A lower bound worked in full for CSN⁻ with C–S–N at 135°, (4e, 4o)

The model geometry is linear, with these bond lengths in Å: C–S 1.56; N–S 1.51. From there the angle C–S–N is set to 135°. H is the Coulomb Hamiltonian of 4 electrons in the 4 natural orbitals of a ¹A′ CASSCF/def2-SVP solution, with 13 inner orbitals (11 a′, 2 a″) kept full.

Orbitals (Cs labels; main atomic weights):
1 (a″): nonbonding π; N 2p 52%, C 2p 41%
2 (a′): mixed; N 2p 52%, C 2p 32%
3 (a′): in-plane π*(C–S, N–S); C 2p 50%, N 2p 33%
4 (a″): π*(C–S, N–S); C 2p 44%, S 3p 28%

With E_pq = Σ_σ a†_pσ a_qσ, and leaving out the constant energy of the nuclei and inner orbitals, H = Σ h_pq E_pq + ½ Σ (pq|rs)(E_pq E_rs − δ_qr E_ps). The integrals below, rounded to whole millihartrees (mEh), define this finite model, whose lower bounds say nothing about the continuum. Those not related to them by permutation symmetry are zero.
h₁₁ = −1167, h₂₂ = −1180, h₃₃ = −1012, h₄₄ = −910, h₁₄ = 124, h₂₃ = −132
(11|11) = 386, (22|22) = 394, (33|33) = 393, (44|44) = 389, (11|22) = 359, (11|33) = 352, (11|44) = 375, (22|33) = 378, (22|44) = 351, (33|44) = 362
(12|12) = 15, (13|13) = 12, (14|14) = 139, (23|23) = 149, (24|24) = 12, (34|34) = 15
(11|14) = −37, (11|23) = 35, (12|13) = 2, (12|24) = −3, (12|34) = −12, (13|24) = −10, (13|34) = 1, (14|22) = −43, (14|23) = −121, (14|33) = −2, (14|44) = −2, (22|23) = 51, (23|33) = 1, (23|44) = 4, (24|34) = −1

Enclose its lowest singlet energy E by a trial state and a certificate short enough to check.

Energy bounds are rounded outwards (lower ones down, upper ones up), and floors on eigenvalues and the certificate's constant are rounded down. Gaps come from the printed energies.

The determinant Φ with occupations |2200⟩ has E₀ = 2h₁₁ + 2h₂₂ + (11|11) + (22|22) + 4(11|22) − 2(12|12) = −2508. These orthogonal functions have its spin:
E₃₂E₄₁Φ, with squared norm 4 and coupling to Φ −2(13|24) + 4(14|23) = −464
E₃₂²Φ/2, with coupling to Φ (23|23) = 149, lies −2h₂₂ + 2h₃₃ − (22|22) + (33|33) − 4(11|22) + 4(11|33) + 2(12|12) − 2(13|13) = 313 above it
E₄₁²Φ/2, with coupling to Φ (14|14) = 139
E₃₁²E₄₂²Φ/4, with coupling to Φ 0
On Φ and these, H − E₀ has the lower triangle [0; −464, 2708; 149, −460, 313; 139, −460, 0, 491; 0, −464, 139, 149, 864]. The coefficients 1, 0.1, −0.28, −0.19, 0.11 give E ≤ −2508 − 131.0199/1.1666 ≤ −2620.30. Full CI, which is numerically exact, gives E ≤ −2625.427, so the correlation energy E₀ − E is 117.427 mEh.

On 4 electrons, H is a sum over pairs of K = (h + h′)/3 + v, where h and h′ act on the pair's two electrons and v is their repulsion. A singlet has on average 3 singlet and 3 triplet pairs. Each costs at least K's lowest eigenvalue for its spin (the D condition). The normalized pair 11 has 2×(−1167)/3 + 386 = −392.0, and 12 has (−1167 − 1180)/3 + 359 ± 15. Here are K's blocks, as rounded lower triangles, each with a floor on its eigenvalues that was proved by exact elimination.
Singlet 11, 14, 22, 23, 33, 44: [−392.0; 6.1, −178.3; 15.0, −4.2, −392.7; 2.8, −22.0, 9.9, −203.7; 12.0, 1.4, 149.0, −60.8, −281.7; 139.0, 55.6, 12.0, −1.4, 15.0, −217.7] ≥ −502.9
Singlet 12, 13, 24, 34: [−408.3; −7.0, −362.3; −4.7, −133.0, −333.7; −131.0, 40.3, −41.0, −263.7] ≥ −492.0
Triplet 12, 13, 24, 34: [−438.3; −11.0, −386.3; −1.3, 109.0, −357.7; 111.0, −38.3, −39.0, −293.7] ≥ −501.3
Triplet 14, 23: [−456.3; −2.0, −501.7] ≥ −501.8
So E ≥ −3×502.9 − 3×501.8 = −3014.1, a gap of 331% of the correlation energy.

Holes give the Q condition. The full shell has the Fock elements F₁₁ = −1167 + 386 + 2×359 − 15 + 2×352 − 12 + 2×375 − 139 = 1225, F₂₂ = −1180 + 394 + 2×359 − 15 + 2×378 − 149 + 2×351 − 12 = 1214, F₃₃ = −1012 + 393 + 2×352 − 12 + 2×378 − 149 + 2×362 − 15 = 1389, F₄₄ = −910 + 389 + 2×375 − 139 + 2×351 − 12 + 2×362 − 15 = 1489, F₁₄ = −3 and F₂₃ = −3, and the energy tr(h + F) = 1048. Its 4 holes have −F for h and the same repulsion, and form 3 singlet and 3 triplet pairs.
Singlet 11, 14, 22, 23, 33, 44: [−430.7; −50.9, −390.7; 15.0, −4.2, −415.3; 2.8, −22.0, 73.5, −340.7; 12.0, 1.4, 149.0, 2.8, −533.0; 139.0, −1.4, 12.0, −1.4, 15.0, −603.7] ≥ −683.3
Singlet 12, 13, 24, 34: [−439.0; 38.0, −507.3; −45.0, −133.0, −538.0; −131.0, 0, 4.0, −582.3] ≥ −663.4
Triplet 12, 13, 24, 34: [−469.0; 34.0, −531.3; 39.0, 109.0, −562.0; 111.0, 2.0, 6.0, −612.3] ≥ −674.6
Triplet 14, 23: [−668.7; −2.0, −638.7] ≥ −668.9
So E ≥ 1048 − 3×683.3 − 3×674.6 = −3025.7, a gap of 341%.

Subtracting squares first does better. Let γ_pq = ⟨E_pq⟩ and Γ_pq,rs = Σ_στ ⟨a†_pσ a†_qτ a_sτ a_rσ⟩ = Γ_qp,sr = Γ_rs,pq in a real state, so that ⟨H⟩ = Σ h_pq γ_pq + ½ Σ (pr|qs) Γ_pq,rs. ‖B‖² is ⟨B†B⟩ summed over any spin components, and P†_pq = a†_p↑a†_q↓ + a†_q↑a†_p↓ (one term if p = q).
s₁ = ‖E₁₄ − 0.94E₂₃ − 0.58E₃₂ + 0.46E₄₁‖² = 0.2116γ₁₁ + 0.3364γ₂₂ + 0.8836γ₃₃ + γ₄₄ + 1.2116Γ₁₄,₄₁ + 1.22Γ₂₃,₃₂ + 0.92Γ₁₁,₄₄ − 2.0248Γ₁₂,₄₃ − 2.4136Γ₁₃,₄₂ + 1.0904Γ₂₂,₃₃
s₂ = ‖P†₂₃ + 0.95P†₂₂ + 0.56P†₁₁ − 0.39P†₁₄‖² = 3.5203 − 0.4657γ₁₁ − 1.9025γ₂₂ − γ₃₃ − 0.1521γ₄₄ + 0.4368γ₁₄ − 1.9γ₂₃ + 0.1568Γ₁₁,₁₁ + 0.1521Γ₁₄,₁₄ + 0.1521Γ₁₄,₄₁ + 0.45125Γ₂₂,₂₂ + Γ₂₃,₂₃ + Γ₂₃,₃₂ − 0.4368Γ₁₁,₁₄ + 0.532Γ₁₁,₂₂ + 1.12Γ₁₁,₂₃ − 0.741Γ₁₄,₂₂ − 0.78Γ₁₄,₂₃ − 0.78Γ₁₄,₃₂ + 1.9Γ₂₂,₂₃
s₃ = ‖E₁₃ − 0.57E₂₄ − 0.49E₁₂ − 0.46E₂₁‖² = 0.2116γ₁₁ + 0.2401γ₂₂ + γ₃₃ + 0.3249γ₄₄ + 0.5244γ₁₄ − 0.98γ₂₃ + 0.4517Γ₁₂,₂₁ + Γ₁₃,₃₁ + 0.3249Γ₂₄,₄₂ + 0.4508Γ₁₁,₂₂ − 0.92Γ₁₁,₂₃ + 0.5244Γ₁₂,₂₄ − 0.98Γ₁₂,₃₁ + 0.5586Γ₁₄,₂₂ − 1.14Γ₁₄,₃₂
s₄ = ‖E₁₄ + 0.31E₃₃ + 0.25E₄₁ − 0.25E₃₂‖² = 0.0625γ₁₁ + 0.0625γ₂₂ + 0.0961γ₃₃ + γ₄₄ − 0.155γ₂₃ + 1.0625Γ₁₄,₄₁ + 0.0625Γ₂₃,₃₂ + 0.0961Γ₃₃,₃₃ + 0.5Γ₁₁,₄₄ − 0.5Γ₁₂,₄₃ − 0.125Γ₁₃,₄₂ + 0.775Γ₁₃,₄₃ − 0.155Γ₂₃,₃₃
s₅ = ‖P†₁₂ + 0.85P†₁₃ − 0.68P†₂₄‖² = 4.3698 − 1.7225γ₁₁ − 1.4624γ₂₂ − 0.7225γ₃₃ − 0.4624γ₄₄ + 1.36γ₁₄ − 1.7γ₂₃ + Γ₁₂,₁₂ + Γ₁₂,₂₁ + 0.7225Γ₁₃,₁₃ + 0.7225Γ₁₃,₃₁ + 0.4624Γ₂₄,₂₄ + 0.4624Γ₂₄,₄₂ + 1.7Γ₁₂,₁₃ − 1.36Γ₁₂,₂₄ + 1.7Γ₁₂,₃₁ − 1.36Γ₁₂,₄₂ − 1.156Γ₁₃,₂₄ − 1.156Γ₁₃,₄₂
s₆ = ‖E₂₁ + 0.97E₂₄ + 0.72E₁₃ − 0.61E₁₂‖² = γ₁₁ + 0.3721γ₂₂ + 0.5184γ₃₃ + 0.9409γ₄₄ + 1.94γ₁₄ − 0.8784γ₂₃ + 1.3721Γ₁₂,₂₁ + 0.5184Γ₁₃,₃₁ + 0.9409Γ₂₄,₄₂ − 1.22Γ₁₁,₂₂ + 1.44Γ₁₁,₂₃ + 1.94Γ₁₂,₂₄ − 0.8784Γ₁₂,₃₁ − 1.1834Γ₁₄,₂₂ + 1.3968Γ₁₄,₃₂
s₇ = ‖P†₂₂ + 0.36P†₃₃ + 0.15P†₂₃‖² = 1.1746 − 1.0225γ₂₂ − 0.1521γ₃₃ − 0.408γ₂₃ + 0.5Γ₂₂,₂₂ + 0.0225Γ₂₃,₂₃ + 0.0225Γ₂₃,₃₂ + 0.0648Γ₃₃,₃₃ + 0.3Γ₂₂,₂₃ + 0.36Γ₂₂,₃₃ + 0.108Γ₂₃,₃₃
s₈ = ‖E₂₃ − 0.44E₄₄ + 0.37E₃₂ − 0.23E₄₁‖² = 0.0529γ₁₁ + 0.1369γ₂₂ + γ₃₃ + 0.1936γ₄₄ + 0.2024γ₁₄ + 0.0529Γ₁₄,₄₁ + 1.1369Γ₂₃,₃₂ + 0.1936Γ₄₄,₄₄ − 0.46Γ₁₂,₄₃ − 0.1702Γ₁₃,₄₂ + 0.2024Γ₁₄,₄₄ + 0.74Γ₂₂,₃₃ − 1.2056Γ₂₄,₃₄
s₉ = ‖P†₁₁ + 0.26P†₄₄‖² = 1.0676 − γ₁₁ − 0.0676γ₄₄ + 0.5Γ₁₁,₁₁ + 0.0338Γ₄₄,₄₄ + 0.26Γ₁₁,₄₄
s₁₀ = ‖P†₁₁ − 0.42P†₁₄ − 0.39P†₂₂ − 0.36P†₂₃‖² = 1.7641 − 1.1764γ₁₁ − 0.2817γ₂₂ − 0.1296γ₃₃ − 0.1764γ₄₄ + 0.84γ₁₄ − 0.2808γ₂₃ + 0.5Γ₁₁,₁₁ + 0.1764Γ₁₄,₁₄ + 0.1764Γ₁₄,₄₁ + 0.07605Γ₂₂,₂₂ + 0.1296Γ₂₃,₂₃ + 0.1296Γ₂₃,₃₂ − 0.84Γ₁₁,₁₄ − 0.39Γ₁₁,₂₂ − 0.72Γ₁₁,₂₃ + 0.3276Γ₁₄,₂₂ + 0.3024Γ₁₄,₂₃ + 0.3024Γ₁₄,₃₂ + 0.2808Γ₂₂,₂₃

In ⟨H⟩ − 87s₁ − 27s₂ − 19s₃ − 66s₄ − 16.4s₅ − 6s₆ − 46s₇ − 27s₈ − 36.7s₉ − 15s₁₀, these coefficients change:
constant: −3.5203×27 − 4.3698×16.4 − 1.1746×46 − 1.0676×36.7 − 1.7641×15 ≥ −286.39
γ₁₁: −1167 − 0.2116×87 + 0.4657×27 − 0.2116×19 − 0.0625×66 + 1.7225×16.4 − 6 − 0.0529×27 + 36.7 + 1.1764×15 ≈ −1105.81
γ₂₂: −1180 − 0.3364×87 + 1.9025×27 − 0.2401×19 − 0.0625×66 + 1.4624×16.4 − 0.3721×6 + 1.0225×46 − 0.1369×27 + 0.2817×15 ≈ −1097.27
γ₃₃: −1012 − 0.8836×87 + 27 − 19 − 0.0961×66 + 0.7225×16.4 − 0.5184×6 + 0.1521×46 − 27 + 0.1296×15 ≈ −1096.54
γ₄₄: −910 − 87 + 0.1521×27 − 0.3249×19 − 66 + 0.4624×16.4 − 0.9409×6 − 0.1936×27 + 0.0676×36.7 + 0.1764×15 ≈ −1063.23
γ₁₄: 248 − 0.4368×27 − 0.5244×19 − 1.36×16.4 − 1.94×6 − 0.2024×27 − 0.84×15 ≈ 174.23
γ₂₃: −264 + 1.9×27 + 0.98×19 + 0.155×66 + 1.7×16.4 + 0.8784×6 + 0.408×46 + 0.2808×15 ≈ −127.72
Γ₁₁,₁₁: 193 − 0.1568×27 − 0.5×36.7 − 0.5×15 ≈ 162.92
Γ₁₂,₁₂: 359 − 16.4 = 342.6
Γ₁₂,₂₁: 15 − 0.4517×19 − 16.4 − 1.3721×6 ≈ −18.21
Γ₁₃,₁₃: 352 − 0.7225×16.4 ≈ 340.15
Γ₁₃,₃₁: 12 − 19 − 0.7225×16.4 − 0.5184×6 ≈ −21.96
Γ₁₄,₁₄: 375 − 0.1521×27 − 0.1764×15 ≈ 368.25
Γ₁₄,₄₁: 139 − 1.2116×87 − 0.1521×27 − 1.0625×66 − 0.0529×27 − 0.1764×15 ≈ −44.72
Γ₂₂,₂₂: 197 − 0.45125×27 − 0.5×46 − 0.07605×15 ≈ 160.68
Γ₂₃,₂₃: 378 − 27 − 0.0225×46 − 0.1296×15 ≈ 348.02
Γ₂₃,₃₂: 149 − 1.22×87 − 27 − 0.0625×66 − 0.0225×46 − 1.1369×27 − 0.1296×15 ≈ −21.94
Γ₂₄,₂₄: 351 − 0.4624×16.4 ≈ 343.42
Γ₂₄,₄₂: 12 − 0.3249×19 − 0.4624×16.4 − 0.9409×6 ≈ −7.4
Γ₃₃,₃₃: 196.5 − 0.0961×66 − 0.0648×46 ≈ 187.18
Γ₄₄,₄₄: 194.5 − 0.1936×27 − 0.0338×36.7 ≈ 188.03
Γ₁₁,₁₄: −74 + 0.4368×27 + 0.84×15 ≈ −49.61
Γ₁₁,₂₂: 15 − 0.532×27 − 0.4508×19 + 1.22×6 + 0.39×15 ≈ 5.24
Γ₁₁,₂₃: 4 − 1.12×27 + 0.92×19 − 1.44×6 + 0.72×15 = −6.6
Γ₁₁,₄₄: 139 − 0.92×87 − 0.5×66 − 0.26×36.7 ≈ 16.42
Γ₁₂,₁₃: 70 − 1.7×16.4 = 42.12
Γ₁₂,₂₄: −6 − 0.5244×19 + 1.36×16.4 − 1.94×6 ≈ −5.3
Γ₁₂,₃₁: 4 + 0.98×19 − 1.7×16.4 + 0.8784×6 ≈ 0.01
Γ₁₂,₄₂: −86 + 1.36×16.4 ≈ −63.7
Γ₁₂,₄₃: −242 + 2.0248×87 + 0.5×66 + 0.46×27 ≈ −20.42
Γ₁₃,₂₄: −24 + 1.156×16.4 ≈ −5.04
Γ₁₃,₄₂: −242 + 2.4136×87 + 0.125×66 + 1.156×16.4 + 0.1702×27 ≈ −0.21
Γ₁₃,₄₃: −4 − 0.775×66 = −55.15
Γ₁₄,₂₂: −6 + 0.741×27 − 0.5586×19 + 1.1834×6 − 0.3276×15 = 5.58
Γ₁₄,₂₃: −24 + 0.78×27 − 0.3024×15 ≈ −7.48
Γ₁₄,₃₂: −20 + 0.78×27 + 1.14×19 − 1.3968×6 − 0.3024×15 ≈ 9.8
Γ₁₄,₄₄: −4 − 0.2024×27 ≈ −9.46
Γ₂₂,₂₃: 102 − 1.9×27 − 0.3×46 − 0.2808×15 ≈ 32.69
Γ₂₂,₃₃: 149 − 1.0904×87 − 0.36×46 − 0.74×27 ≈ 17.6
Γ₂₃,₃₃: 2 + 0.155×66 − 0.108×46 ≈ 7.26
Γ₂₄,₃₄: 8 + 1.2056×27 ≈ 40.55
Sharing each, unrounded, among its equal moments gives new integrals, and a new K.
Singlet 11, 14, 22, 23, 33, 44: [−411.38; 5.99, −399.48; 5.24, 3.95, −410.16; −4.67, 1.16, −6.99, −405.19; 12.00, 1.41, 17.60, −24.97, −356.67; 16.42, 34.37, 12.00, −1.41, 15.00, −332.75] ≥ −416.64
Singlet 12, 13, 24, 34: [−409.98; −0.22, −415.93; −5.46, −2.63, −384.15; −20.21, 2.46, −2.01, −342.92] ≥ −416.64
Triplet 12, 13, 24, 34: [−373.55; −0.23, −372.01; 0.16, −2.41, −369.35; 0.21, −0.46, −0.01, −372.92] ≥ −373.66
Triplet 14, 23: [−310.05; −8.64, −361.31] ≥ −362.73
So E ≥ −286.39 − 3×416.64 − 3×373.66 = −2657.29, a gap of 27%, and with the short trial state −2657.29 ≤ E ≤ −2620.30.

What each square buys, with the weights optimized afresh each time:
square | E ≥ with those up to it | E ≥ with all but it
s₁ | −2733.3 | −2952
s₂ | −2697.7 | −2696.7
s₃ | −2689.0 | −2689.0
s₄ | −2685.4 | −2686.5
s₅ | −2680.7 | −2675.9
s₆ | −2679.7 | −2674.7
s₇ | −2678.1 | −2676.2
s₈ | −2670.0 | −2677.0
s₉ | −2664.2 | −2666.2
s₁₀ | −2656.0 | −2664.2

A semidefinite program over all squares of aa, a†a† and a†a (DQG) certifies −2632.97 (a gap of 6.4%, in 0.01 s). Adding T1 and T2′, the sums of two squares of cubic operators whose three-electron terms cancel, gives −2627.73 (a gap of 2.0%, in 0.04 s).